Shooting with a truncated series for a quadratic-plus-quartic potential in two dimensions

(a) A particle in two dimensions has H = −∇² + V with V = r⁴/4 + 9r² (ħ²/2m = 1). E₀ is its lowest energy. Enclose E₀ with a few terms of a Taylor series.
(b) As in (a), with V = r⁴/2 + 9r².
(c) As in (a), with V = 9r⁴ + 9r².

(a) The ground state has no node, so work among radial states. Here ∇²ψ = ψ″ + ψ′/r, with weight r.

Solve (H − E)Pφ = 0 by a series P = Σcₙrⁿ with c₀ = 1, and cut it off, leaving (H − E)Pφ = Rφ. If P > 0 and R ≥ 0, Barta's inequality gives E₀ ≥ E. If R ≤ 0 up to a first zero of P, then Pφ cut off there is a trial state, and E₀ ≤ E.

With E = 6 and φ = e^(−5r²/4), n²cₙ = (5n − 11)cₙ₋₂ + (11/4)cₙ₋₄ + (1/4)cₙ₋₆. So c₂ = (−1)/4 = −1/4 and c₄ = (−9/4 + 11/4)/16 = 1/32. Stopping there,
  P = r⁴/32 − r²/4 + 1 = (1/32)(r² − 4)² + 1/2 > 0
  R = r⁸/128 + 3r⁶/128 + 5r⁴/32 ≥ 0
so E₀ ≥ 6.

With E = 61/10 and φ = e^(−3r²/2), n²cₙ = (6n − 121/10)cₙ₋₂ + (1/4)cₙ₋₆. So c₂ = (−1/10)/4 = −1/40 and c₄ = (−119/400)/16 = −119/6400. Stopping there,
  P(3) = 1 − 9/40 − 9639/6400 < 0
  −R = 119r⁸/25600 + r⁶/160 + 12441r⁴/64000 ≥ 0 up to r = 3
so E₀ ≤ 61/10 = 6.1.

So 6.000 ≤ E₀ ≤ 6.100, a gap of 1.7% of the zero-point energy. Numerically (uncertified) E₀ ≈ 6.0544. On the same scale the lower bound misses it by 0.90%, and the upper by 0.75%.

(b) With E = 6 and φ = e^(−5r²/4), n²cₙ = (5n − 11)cₙ₋₂ + (11/4)cₙ₋₄ + (1/2)cₙ₋₆. So c₂ = (−1)/4 = −1/4 and c₄ = (−9/4 + 11/4)/16 = 1/32. Stopping there,
  P = r⁴/32 − r²/4 + 1 = (1/32)(r² − 4)² + 1/2 > 0
  R = r⁸/64 − 5r⁶/128 + 13r⁴/32 = (1/64)r⁴(r² − 5/4)² + 391r⁴/1024 ≥ 0
so E₀ ≥ 6.

With E = 31/5 and φ = e^(−5r²/4), n²cₙ = (5n − 56/5)cₙ₋₂ + (11/4)cₙ₋₄ + (1/2)cₙ₋₆. So c₂ = (−6/5)/4 = −3/10 and c₄ = (−66/25 + 11/4)/16 = 11/1600. Stopping there,
  P(2) = 1 − 6/5 + 11/100 < 0
  −R = −11r⁸/3200 + 839r⁶/6400 + 783r⁴/4000 = r⁶(839/6400 − 11r²/3200) + 783r⁴/4000 ≥ 0 up to r = 2
so E₀ ≤ 31/5 = 6.2.

So 6.000 ≤ E₀ ≤ 6.200, a gap of 3.3% of the zero-point energy. Numerically (uncertified) E₀ ≈ 6.1069. On the same scale the lower bound misses it by 1.8%, and the upper by 1.5%.

(c) With E = 7 and φ = e^(−5r²/2), n²cₙ = (10n − 17)cₙ₋₂ − 16cₙ₋₄ + 9cₙ₋₆. So c₂ = 3/4 and c₄ = (69/4 − 16)/16 = 5/64. Stopping there,
  P = 5r⁴/64 + 3r²/4 + 1 > 0
  R = 45r⁸/64 + 11r⁶/2 + 23r⁴/64 ≥ 0
so E₀ ≥ 7.

With E = 37/5 and φ = e^(−2r²), n²cₙ = (8n − 77/5)cₙ₋₂ − 7cₙ₋₄ + 9cₙ₋₆. So c₂ = (3/5)/4 = 3/20 and c₄ = (249/100 − 7)/16 = −451/1600. Stopping there,
  P(2) = 1 + 3/5 − 451/100 < 0
  −R = 4059r⁸/1600 − 5317r⁶/1600 + 9913r⁴/8000 = (4059/1600)r⁴(r² − 2/3)² + 19r⁶/320 + 893r⁴/8000 ≥ 0 up to r = 2
so E₀ ≤ 37/5 = 7.4.

So 7.00 ≤ E₀ ≤ 7.40, a gap of 5.5% of the zero-point energy. Numerically (uncertified) E₀ ≈ 7.338. On the same scale the lower bound misses it by 4.6%, and the upper by 0.84%.